Bottom of the lowest band, from local energies, in a one-dimensional lattice with a centre of inversion

A particle in the infinite continuum has H = −∇² + V, where

V = −4 C₁ + 3 C₂ + 3 C₃
C₁ = cos 3x
C₂ = cos 5x
C₃ = cos 6x

Here x is the position times the lattice's wave number b, and energies are in units of ħ²b²/2m. Bound the least energy E₀, which is measured from V's mean.

Bounds and percentage ranges are rounded outwards (lower limits down, upper ones up). Percentages come from the printed numbers.

Term by term V ≥ −(4×1 + 3×1 + 3×1) = −10, and subdividing the cell proves V ≥ v = −5.88. To improve on E₀ ≥ −5.88, write H = (∇ + ∇S)†·(∇ + ∇S) + ε, with S real and periodic. Here ε = V + ∇²S − |∇S|² is the local energy of exp(−S). The first term is nonnegative and annihilates exp(−S), so min ε ≤ E₀ ≤ max ε (Barta).

Build S from C₁, C₂ and C₃. Each symmetrized wave C below has −∇²C = tC, so its coefficient in ∇Cᵢ·∇Cⱼ is that in CᵢCⱼ times (tᵢ + tⱼ − t)/2.

wave | t | size at most
C₁ | 9 | 1
C₂ | 25 | 1
C₃ | 36 | 1
C₄ = cos x | 1 | 1
C₅ = cos 2x | 4 | 1
C₆ = cos 8x | 64 | 1
C₇ = cos 9x | 81 | 1
C₈ = cos 10x | 100 | 1
C₉ = cos 11x | 121 | 1
C₁₀ = cos 12x | 144 | 1

C₁² = 1/2 + (1/2) C₃, so |∇C₁|² = 9/2 − (9/2) C₃
C₁C₂ = (1/2) C₅ + (1/2) C₆, so ∇C₁·∇C₂ = (15/2) C₅ − (15/2) C₆
C₁C₃ = (1/2) C₁ + (1/2) C₇, so ∇C₁·∇C₃ = 9 C₁ − 9 C₇
C₂² = 1/2 + (1/2) C₈, so |∇C₂|² = 25/2 − (25/2) C₈
C₂C₃ = (1/2) C₄ + (1/2) C₉, so ∇C₂·∇C₃ = 15 C₄ − 15 C₉
C₃² = 1/2 + (1/2) C₁₀, so |∇C₃|² = 18 − 18 C₁₀

For S = s₁C₁ + s₂C₂ + s₃C₃, ε has mean −4.5 s₁² − 12.5 s₂² − 18 s₃², and its terms include C₁ times −4 − 9 s₁ − 18 s₁s₃, C₂ times 3 − 25 s₂ and C₃ times 3 − 36 s₃ + 4.5 s₁².

The coefficients −4/9, 0.12 and 1/12 would make ∇²S cancel V. Tuned for a term-by-term estimate, S = −0.37 C₁ + 0.12 C₂ + 0.1 C₃ gives
ε = −0.97605 − 0.004 C₁ + 0.01605 C₃ − 0.36 C₄ + 0.666 C₅ − 0.666 C₆ − 0.666 C₇ + 0.18 C₈ + 0.36 C₉ + 0.18 C₁₀.
The waves add up to at most 3.099 in size, so E₀ ≥ −4.08.

Tuned for the true minimum, S = −0.28 C₁ + 0.097 C₂ + 0.08 C₃ gives
ε = −0.5856125 − 1.0768 C₁ + 0.575 C₂ + 0.4728 C₃ − 0.2328 C₄ + 0.4074 C₅ − 0.4074 C₆ − 0.4032 C₇ + 0.1176125 C₈ + 0.2328 C₉ + 0.1152 C₁₀.
At x = π/2, ε ≈ −1.88, and subdivision proves −1.89 ≤ ε ≤ 2.0 everywhere.

Since min ε is concave in S, it can be maximized numerically, and then proved by subdivision. The listed waves join S in order of their terms' sizes in the last ε above. The shortfall is measured from the upper end of −1.008 ≤ E₀ ≤ −1.007, which Ritz's method and a Schur complement give in 54 fully symmetric functions (the ground state is positive, so it has that symmetry).

waves in S | rounded coefficients of C₁, C₂, C₃ | E₀ ≥ | relative shortfall | time
C₁, C₂ and C₃ | −0.28, 0.098, 0.081 | −1.884 | 87% | 18 ms
+ C₅, C₆ | −0.33, 0.089, 0.080 | −1.466 | 46% | 15 ms
+ C₄, C₇, C₉ | −0.36, 0.097, 0.092 | −1.220 | 21% | 13 ms
+ C₈, C₁₀ | −0.37, 0.10, 0.094 | −1.127 | 12% | 13 ms

Add one wave to C₁, C₂ and C₃ and optimize again, for six of the seven others. C₄ with a rounded coefficient of −0.26 gives E₀ ≥ −1.746 (removing 16% of the shortfall), C₅ with 0.21 gives −1.468 (47%), C₇ with −0.0062 gives −1.567 (36%), C₈ with 0.0027 gives −1.796 (10%) and C₉ with 0.0020 gives −1.773 (13%). C₆ removes little or nothing.

Second-order perturbation theory gives −4²×(1/2)/9 − 3²×(1/2)/25 − 3²×(1/2)/36 ≈ −1.194, which is provably too low, by 18% to 19% of |E₀|.